Anticommutation bounds for the Kitaev model in a field on a trivalent cage of 1 triangle, 3 quadrilaterals and 3 pentagons

With Pauli matrices X, Y, Z on 10 sites, H is the sum of
−XᵢXⱼ on i–j = 1–2, 3–4, 5–6, 7–8, 9–10
−2YᵢYⱼ on i–j = 1–5, 2–3, 4–10, 6–7, 8–9
−3ZᵢZⱼ on i–j = 1–6, 2–8, 3–9, 4–5, 7–10
−2Zᵢ on every site
Bound its lowest eigenvalue E₀.

Bounds, including those on the stars' eigenvalues, are rounded outwards (lower ones down, upper ones up). Percentages come from the printed bounds.

The 25 terms alone give E₀ ≥ −5×1 − 15×2 − 5×3 = −50. If strings P anticommute in pairs, (Σ cP)² = Σ c². Split H into such groups, and add up their minima:
  −X₁X₂ − 2Y₂Y₃ − 3Z₂Z₈ ≥ −√14
  −X₃X₄ − 2Y₄Y₁₀ − 3Z₄Z₅ ≥ −√14
  −X₅X₆ − 2Y₁Y₅ − 3Z₁Z₆ ≥ −√14
  −X₇X₈ − 2Y₆Y₇ − 3Z₇Z₁₀ ≥ −√14
  −X₉X₁₀ − 2Y₈Y₉ − 3Z₃Z₉ ≥ −√14
  the 10 terms left, one by one, ≥ −20
So E₀ ≥ −5×√14 − 10×2 ≥ −38.709.

Halving some terms between two groups does better:
  −0.5X₁X₂ − Y₁Y₅ − 3Z₁Z₆ ≥ −√10.25
  −0.5X₁X₂ − Y₂Y₃ − 2Z₂ ≥ −√5.25
  −0.5X₃X₄ − Y₂Y₃ − 3Z₃Z₉ ≥ −√10.25
  −0.5X₃X₄ − Y₄Y₁₀ − 3Z₄Z₅ ≥ −√10.25
  −0.5X₅X₆ − Y₁Y₅ − 2Z₅ ≥ −√5.25
  −0.5X₅X₆ − Y₆Y₇ − 2Z₆ ≥ −√5.25
  −0.5X₇X₈ − Y₆Y₇ − 3Z₇Z₁₀ ≥ −√10.25
  −0.5X₇X₈ − Y₈Y₉ − 3Z₂Z₈ ≥ −√10.25
  −0.5X₉X₁₀ − Y₄Y₁₀ − 2Z₁₀ ≥ −√5.25
  −0.5X₉X₁₀ − Y₈Y₉ − 2Z₉ ≥ −√5.25
  the 5 terms left, one by one, ≥ −10
So E₀ ≥ −5×√10.25 − 5×√5.25 − 5×2 ≥ −37.465.

Or split H into stars, each with the field on a site and half of each of its bonds. Their lowest eigenvalues are at least −3.675 for {1…10}, so E₀ ≥ −36.75.

From above, take a stabilizer state with Z₁ = Z₂ = Z₃ = Z₄ = Z₅ = Z₆ = Z₇ = Z₈ = Z₉ = Z₁₀ = +1. Then Z₁Z₆ = Z₁·Z₆ = +1, Z₂Z₈ = Z₂·Z₈ = +1, Z₃Z₉ = Z₃·Z₉ = +1, Z₄Z₅ = Z₄·Z₅ = +1 and Z₇Z₁₀ = Z₇·Z₁₀ = +1. The other 10 terms average 0, as each anticommutes with one of these (X₁X₂ with Z₁, X₃X₄ with Z₃, X₅X₆ with Z₅, X₇X₈ with Z₇, X₉X₁₀ with Z₉, Y₁Y₅ with Z₁, Y₂Y₃ with Z₂, Y₄Y₁₀ with Z₄, …). So E₀ ≤ −5×3 − 10×2 = −35.

Diagonalization certifies −36.24448 ≤ E₀ ≤ −36.24447. Relative to that upper bound, the groups are 3.4% off, the stars 1.4% and the stabilizer state 3.4%. A moment bound minimizes ⟨H⟩ requiring only ⟨O†O⟩ ≥ 0, for O in the span of 1 and:
  the 30 single Paulis (145 moments after symmetry): E₀ ≥ −37.982, 4.8% off
  the 25 terms, knowing only which anticommute (Lovász): E₀ ≥ −36.743, 1.4% off
  the terms, with their true products (260 moments): E₀ ≥ −36.377, 0.37% off
  + all strings on a site or bond (2294 moments, 5 s): E₀ ≥ −36.2469, 0.0067% off
  + products of touching terms (3062 moments, 10 s): E₀ ≥ −36.2449, 0.0012% off

Uncertified means of each type of term:
term | Lovász | last relaxation | a ground state
XX | 0.136 | 0.098 | 0.098
YY | 0.272 | 0.199 | 0.199
ZZ | 0.953 | 0.951 | 0.951
Z | 0.953 | 0.975 | 0.975